Masses 1, 1, 4, 5 and 10 with charges 1, 1, 3, 1 and 3 in a 3D trap, at coupling 0.2

In the 3D continuum (ħ = 1), with no exchange symmetry imposed,
H = p₁²/2 + p₂²/2 + p₃²/8 + p₄²/10 + p₅²/20 + r₁²/2 + r₂²/2 + 3r₃²/2 + r₄²/2 + 3r₅²/2 + 0.2/r₁₂ + 0.6/r₁₃ + 0.2/r₁₄ + 0.6/r₁₅ + 0.6/r₂₃ + 0.2/r₂₄ + 0.6/r₂₅ + 0.6/r₃₄ + 1.8/r₃₅ + 0.6/r₄₅.
Bound the lowest energy E.

Final and intermediate bounds are rounded outwards (lower ones down, upper ones up), with their coefficients rounded in the safe direction. Gaps come from the printed bounds.

1. No repulsion. Dropping the positive repulsion leaves independent oscillators, so E ≥ (3/2)(1 + 1 + √3/2 + √5/5 + √30/10) ≥ 5.791.

2. Tangents. By convexity in r², g/r ≥ 3g/(2d) − gr²/(2d³):
d = 2: 0.2/r₁₂ ≥ 0.15 − 0.025r₁₂²/2
d = 1.6: 0.6/r₁₃ ≥ 0.5625 − 0.147r₁₃²/2
d = 2: 0.2/r₁₄ ≥ 0.15 − 0.025r₁₄²/2
d = 1.6: 0.6/r₁₅ ≥ 0.5625 − 0.147r₁₅²/2
d = 1.6: 0.6/r₂₃ ≥ 0.5625 − 0.147r₂₃²/2
d = 2: 0.2/r₂₄ ≥ 0.15 − 0.025r₂₄²/2
d = 1.6: 0.6/r₂₅ ≥ 0.5625 − 0.147r₂₅²/2
d = 1.4: 0.6/r₃₄ ≥ 0.6428 − 0.219r₃₄²/2
d = 1.2: 1.8/r₃₅ ≥ 2.25 − 1.042r₃₅²/2
d = 1.3: 0.6/r₄₅ ≥ 0.6923 − 0.274r₄₅²/2
The potential is then at least 6.2851 + Σ Kᵢⱼrᵢ·rⱼ/2, with K = [0.656, 0.025, 0.147, 0.025, 0.147; 0.025, 0.656, 0.147, 0.025, 0.147; 0.147, 0.147, 1.445, 0.219, 1.042; 0.025, 0.025, 0.219, 0.457, 0.274; 0.147, 0.147, 1.042, 0.274, 1.39].

3. A sum of squares. For symmetric B and the mass matrix M, Σ ‖(∇ⱼ + (Br)ⱼ)ψ‖²/(2mⱼ) ≥ 0 says that the kinetic energy plus r·BM⁻¹Br/2 is at least (3/2)Σ Bᵢᵢ/mᵢ. B = [0.79, 0.01, 0.1, 0.01, 0.1; 0.01, 0.79, 0.1, 0.01, 0.1; 0.1, 0.1, 2.25, 0.21, 1.15; 0.01, 0.01, 0.21, 1.44, 0.35; 0.1, 0.1, 1.15, 0.35, 3.15] leaves
K − BM⁻¹B = [0.02828, 0.00568, −0.00117, 0.00537, 0.00605; 0.00568, 0.02828, −0.00117, 0.00537, 0.00605; −0.00117, −0.00117, 0.018305, −0.001855, −0.001825; 0.00537, 0.00537, −0.001855, 0.018805, 0.000575; 0.00605, 0.00605, −0.001825, 0.000575, 0.022625],
which is diagonally dominant, hence nonnegative. Dropping it, E ≥ 6.2851 + (3/2)(0.79 + 0.79 + 2.25/4 + 1.44/5 + 3.15/10) ≥ 10.403.

4. A Gaussian trial state. In exp(−r·Cr/20), ⟨pᵢ²⟩ = 0.15Cᵢᵢ, and each Cartesian component has the covariance 5C⁻¹. A component of rᵢⱼ has the variance σ² = 5(C⁻¹ᵢᵢ + C⁻¹ⱼⱼ − 2C⁻¹ᵢⱼ), and ⟨1/rᵢⱼ⟩ = √(2/π)/σ. Take C = [8, 0, 1, 0, 1; 0, 8, 1, 0, 1; 1, 1, 23, 3, 11; 0, 0, 3, 13, 4; 1, 1, 11, 4, 32], whose leading minors are 8, 64, 1456, 18352, 479744, with C⁻¹ = [60396, 428, −2152, 888, −1272; 428, 60396, −2152, 888, −1272; −2152, −2152, 25392, −3344, −8176; 888, 888, −3344, 38832, −3760; −1272, −1272, −8176, −3760, 18352]/479744.
Kinetic energy: 0.075(8 + 8 + 23/4 + 13/5 + 32/10) ≤ 2.0663
Trap: (15/2)(60396 + 60396 + 3·25392 + 38832 + 3·18352)/479744 ≤ 4.5471
Repulsion: √(191897.6/π)·(0.2/√119936 + 0.6/√90092 + 0.2/√97452 + 0.6/√81292 + 0.6/√90092 + 0.2/√97452 + 0.6/√81292 + 0.6/√70912 + 1.8/√60096 + 0.6/√64704) ≤ 5.4423
So E ≤ 2.0663 + 4.5471 + 5.4423 ≤ 12.056.

Result: 10.403 ≤ E ≤ 12.056. The gap is 26.4% of the trial energy's rise above step 1, 6.265.

Second case. With no exchange symmetry imposed,
H = p₁²/2 + p₂²/2 + p₃²/8 + p₄²/10 + p₅²/20 + r₁²/2 + r₂²/2 + 3r₃²/2 + r₄²/2 + 3r₅²/2 + 0.5/r₁₂ + 1.5/r₁₃ + 0.5/r₁₄ + 1.5/r₁₅ + 1.5/r₂₃ + 0.5/r₂₄ + 1.5/r₂₅ + 1.5/r₃₄ + 4.5/r₃₅ + 1.5/r₄₅.

1. No repulsion. Dropping the positive repulsion leaves independent oscillators, so E ≥ (3/2)(1 + 1 + √3/2 + √5/5 + √30/10) ≥ 5.79.

2. Tangents. By convexity in r², g/r ≥ 3g/(2d) − gr²/(2d³):
d = 2: 0.5/r₁₂ ≥ 0.375 − 0.063r₁₂²/2
d = 2: 1.5/r₁₃ ≥ 1.125 − 0.188r₁₃²/2
d = 2: 0.5/r₁₄ ≥ 0.375 − 0.063r₁₄²/2
d = 2: 1.5/r₁₅ ≥ 1.125 − 0.188r₁₅²/2
d = 2: 1.5/r₂₃ ≥ 1.125 − 0.188r₂₃²/2
d = 2: 0.5/r₂₄ ≥ 0.375 − 0.063r₂₄²/2
d = 2: 1.5/r₂₅ ≥ 1.125 − 0.188r₂₅²/2
d = 1.7: 1.5/r₃₄ ≥ 1.323 − 0.306r₃₄²/2
d = 1.6: 4.5/r₃₅ ≥ 4.218 − 1.099r₃₅²/2
d = 1.7: 1.5/r₄₅ ≥ 1.323 − 0.306r₄₅²/2
The potential is then at least 12.489 + Σ Kᵢⱼrᵢ·rⱼ/2, with K = [0.498, 0.063, 0.188, 0.063, 0.188; 0.063, 0.498, 0.188, 0.063, 0.188; 0.188, 0.188, 1.219, 0.306, 1.099; 0.063, 0.063, 0.306, 0.262, 0.306; 0.188, 0.188, 1.099, 0.306, 1.219].

3. A sum of squares. B = [0.69, 0.04, 0.14, 0.05, 0.14; 0.04, 0.69, 0.14, 0.05, 0.14; 0.14, 0.14, 1.95, 0.35, 1.39; 0.05, 0.05, 0.35, 1, 0.37; 0.14, 0.14, 1.39, 0.37, 2.56] leaves
K − BM⁻¹B = [0.01294, 0.00044, −0.00541, −0.00093, −0.00239; 0.00044, 0.01294, −0.00541, −0.00093, −0.00239; −0.00541, −0.00541, 0.011465, −0.000055, 0.000435; −0.00093, −0.00093, −0.000055, 0.012685, 0.001655; −0.00239, −0.00239, 0.000435, 0.001655, 0.014035],
which is diagonally dominant, hence nonnegative. Dropping it, E ≥ 12.489 + (3/2)(0.69 + 0.69 + 1.95/4 + 1/5 + 2.56/10) ≥ 15.97.

4. A Gaussian trial state. Take C = [6, 0, 2, 0, 2; 0, 7, 2, 0, 2; 2, 2, 19, 4, 12; 0, 0, 4, 10, 6; 2, 2, 12, 6, 24], whose leading minors are 6, 42, 746, 6788, 100704, with C⁻¹ = [17652, 744, −1512, 1260, −1092; 744, 15024, −1296, 1080, −936; −1512, −1296, 8048, −1112, −3512; 1260, 1080, −1112, 12116, −2668; −1092, −936, −3512, −2668, 6788]/100704.
Kinetic energy: 0.075(6 + 7 + 19/4 + 10/5 + 24/10) ≤ 1.662
Trap: (15/2)(17652 + 15024 + 3·8048 + 12116 + 3·6788)/100704 ≤ 6.651
Repulsion: √(40281.6/π)·(0.5/√31188 + 1.5/√28724 + 0.5/√27248 + 1.5/√26624 + 1.5/√25664 + 0.5/√24980 + 1.5/√23684 + 1.5/√22388 + 4.5/√21860 + 1.5/√24240) ≤ 10.902
So E ≤ 1.662 + 6.651 + 10.902 ≤ 19.22.

Result: 15.97 ≤ E ≤ 19.22. The gap is 24.2% of the trial energy's rise above step 1, 13.43.

Third case. With no exchange symmetry imposed,
H = p₁²/2 + p₂²/2 + p₃²/8 + p₄²/10 + p₅²/20 + r₁²/2 + r₂²/2 + 3r₃²/2 + r₄²/2 + 3r₅²/2 + 1/r₁₂ + 3/r₁₃ + 1/r₁₄ + 3/r₁₅ + 3/r₂₃ + 1/r₂₄ + 3/r₂₅ + 3/r₃₄ + 9/r₃₅ + 3/r₄₅.

1. No repulsion. As in the last case.

2. Tangents. By convexity in r², g/r ≥ 3g/(2d) − gr²/(2d³):
d = 2.5: 1/r₁₂ ≥ 0.6 − 0.064r₁₂²/2
d = 2.23: 3/r₁₃ ≥ 2.017 − 0.271r₁₃²/2
d = 2.324: 1/r₁₄ ≥ 0.645 − 0.080r₁₄²/2
d = 2.2: 3/r₁₅ ≥ 2.045 − 0.282r₁₅²/2
d = 2.2: 3/r₂₃ ≥ 2.045 − 0.282r₂₃²/2
d = 2.32: 1/r₂₄ ≥ 0.646 − 0.081r₂₄²/2
d = 2.2: 3/r₂₅ ≥ 2.045 − 0.282r₂₅²/2
d = 2.1: 3/r₃₄ ≥ 2.142 − 0.324r₃₄²/2
d = 2.1: 9/r₃₅ ≥ 6.428 − 0.972r₃₅²/2
d = 2.1: 3/r₄₅ ≥ 2.142 − 0.324r₄₅²/2
The potential is then at least 20.755 + Σ Kᵢⱼrᵢ·rⱼ/2, with K = [0.303, 0.064, 0.271, 0.08, 0.282; 0.064, 0.291, 0.282, 0.081, 0.282; 0.271, 0.282, 1.151, 0.324, 0.972; 0.08, 0.081, 0.324, 0.191, 0.324; 0.282, 0.282, 0.972, 0.324, 1.14].

3. A sum of squares. B = [0.52, 0.04, 0.23, 0.06, 0.26; 0.04, 0.5, 0.25, 0.07, 0.26; 0.23, 0.25, 1.86, 0.39, 1.14; 0.06, 0.07, 0.39, 0.75, 0.45; 0.26, 0.26, 1.14, 0.45, 2.51] leaves
K − BM⁻¹B = [0.010295, 0.001225, 0.00013, 0.002875, 0.00019; 0.001225, 0.016035, −0.00355, −0.002975, −0.00121; 0.00013, −0.00355, 0.01032, 0.00155, −0.00414; 0.002875, −0.002975, 0.00155, 0.011725, −0.0014; 0.00019, −0.00121, −0.00414, −0.0014, 0.00939],
which is diagonally dominant, hence nonnegative. Dropping it, E ≥ 20.755 + (3/2)(0.52 + 0.5 + 1.86/4 + 0.75/5 + 2.51/10) ≥ 23.58.

4. A Gaussian trial state. Take C = [6, 0, 2, 0, 2; 0, 6, 2, 0, 3; 2, 2, 18, 5, 13; 0, 0, 5, 7, 4; 2, 3, 13, 4, 22], whose leading minors are 6, 36, 600, 3300, 39802, with C⁻¹ = [7017, 448, −762, 766, −388; 448, 7238, −406, 826, −938; −762, −406, 4422, −1938, −2136; 766, 826, −1938, 7276, −360; −388, −938, −2136, −360, 3300]/39802.
Kinetic energy: 0.075(6 + 6 + 18/4 + 7/5 + 22/10) ≤ 1.508
Trap: (15/2)(7017 + 7238 + 3·4422 + 7276 + 3·3300)/39802 ≤ 8.423
Repulsion: √(15920.8/π)·(1/√13359 + 3/√12963 + 1/√12761 + 3/√11093 + 3/√12472 + 1/√12862 + 3/√12414 + 3/√15574 + 9/√11994 + 3/√11296) ≤ 19.178
So E ≤ 1.508 + 8.423 + 19.178 ≤ 29.11.

Result: 23.58 ≤ E ≤ 29.11. The gap is 23.7% of the trial energy's rise above step 1, 23.32.